A particle in a heptomino

· · A ·
· B C D
E F · ·
· G · ·

A to G are unit squares. Bound the lowest eigenvalue λ of the continuum −∇² in the lettered region, with ψ = 0 on its walls. Is the five-point finite-difference eigenvalue a bound here?

Bounds are rounded outwards (lower ones down, upper ones up). Gaps and percentages come from the printed bounds.

Enlarging the region lowers λ, so the enclosing 4×4 box gives λ ≥ π²(1/16 + 1/16) ≥ 1.233. Rounding it into a disc of the same area 7 also lowers it (Faber–Krahn), so λ ≥ 2.4048²π/7 ≥ 2.595. Along a wall-to-wall chord of length ℓ, the kinetic energy is at least π²/ℓ² per unit probability. Summed over the axis-parallel chords through a point, 1/ℓ² is 1/9 + 1/9 = 2/9 in B; 1/9 + 1/4 = 13/36 in C and F; 1/9 + 1 = 10/9 in D and G; 1/4 + 1 = 5/4 in A and E. So λ ≥ 2π²/9 ≥ 2.193.

The inscribed 3×1 rectangle BCD gives λ ≤ 10π²/9 ≤ 10.97. A better trial state mixes the normalized ground states of four rectangles, each extended by zero: u₁ on BCD (3×1, level 10.97), u₂ on BFG (1×3, level 10.97), u₃ on AC (1×2, level 12.34) and u₄ on EF (2×1, level 12.34). Where they overlap, (∫uᵢuⱼ, ∫∇uᵢ·∇uⱼ) is (0.128, 0.282) for u₁u₂; (0.429, 1.54) for u₁u₃ and u₂u₄. These are rounded to the safe side, and ψ = 5u₁ + 5u₂ + 3u₃ + 3u₄ has ∫ψ² ≥ 100.14 and ∫|∇ψ|² ≤ 877.12, so λ ≤ 8.759.

Hersch's method gives each shared edge its own number p, and adds p∫ψ² over that edge to the energy on one side and −p∫ψ² on the other, which changes nothing in total. Each square then separates into intervals with these Robin coefficients at their ends (∞ at walls), and λ is at least the lowest square's level. The table gives each interval's two coefficients and its ground state, with rounded constants and coordinates measured within the square, and adds up the exact levels, each rounded down.

square | x ends: ground state | y ends: ground state | level ≥
A | (∞, ∞): sin(πx) | (−2, ∞): sinh(1.92(1−y)) | 9.86 − 3.67 = 6.19
B | (∞, 0.3): sin(1.74x) | (0.3, ∞): sin(1.74(1−y)) | 3.03 + 3.03 = 6.06
C | (−0.3, 2): sin(0.831(1−x) + 0.39) | (∞, 2): sin(2.29y) | 0.68 + 5.23 = 5.91
D | (−2, ∞): sinh(1.92(1−x)) | (∞, ∞): sin(πy) | −3.67 + 9.86 = 6.19
E | (∞, −2): sinh(1.92x) | (∞, ∞): sin(πy) | −3.67 + 9.86 = 6.19
F | (2, ∞): sin(2.29(1−x)) | (2, −0.3): sin(0.831y + 0.39) | 5.23 + 0.68 = 5.91
G | (∞, ∞): sin(πx) | (∞, −2): sinh(1.92y) | 9.86 − 3.67 = 6.19

Hence λ ≥ 5.91, set by C and F. Subdividing tightens this. Each row below uses the optimal p on its grid for the lower bound, and Rayleigh–Ritz with piecewise biquadratic functions for the upper one. Graded parts grow as 1:3:5:… from both ends.

parts per side | numbers p | functions | lower | upper | gap/upper | time
1 | 6 | 13 | 6.00 | 7.60 | 21% | 5 ms
2 equal | 40 | 81 | 6.57 | 7.50 | 12% | 9 ms
4 equal | 192 | 385 | 6.98 | 7.42 | 5.9% | 20 ms
8 equal | 832 | 1665 | 7.20 | 7.39 | 2.6% | 60 ms
8 graded | 832 | 1665 | 7.277 | 7.375 | 1.3% | 60 ms
16 graded | 3456 | 6913 | 7.343 | 7.372 | 0.39% | 0.3 s

The certificate's 5.91 closes 69% of the gap between Faber–Krahn's 2.595 and the upper bound 7.372.

On a box, the five-point Laplacian always underestimates λ. On this region it gives, in floating point:

spacing | inner points | eigenvalue | verdict
1/2 | 13 | 7.596 | too high
1/3 | 40 | 7.710 | too high
1/4 | 81 | 7.667 | too high
1/6 | 205 | 7.579 | too high
1/8 | 385 | 7.525 | too high
1/12 | 913 | 7.468 | too high
1/16 | 1665 | 7.440 | too high
1/24 | 3841 | 7.413 | too high

So it is not a lower bound here.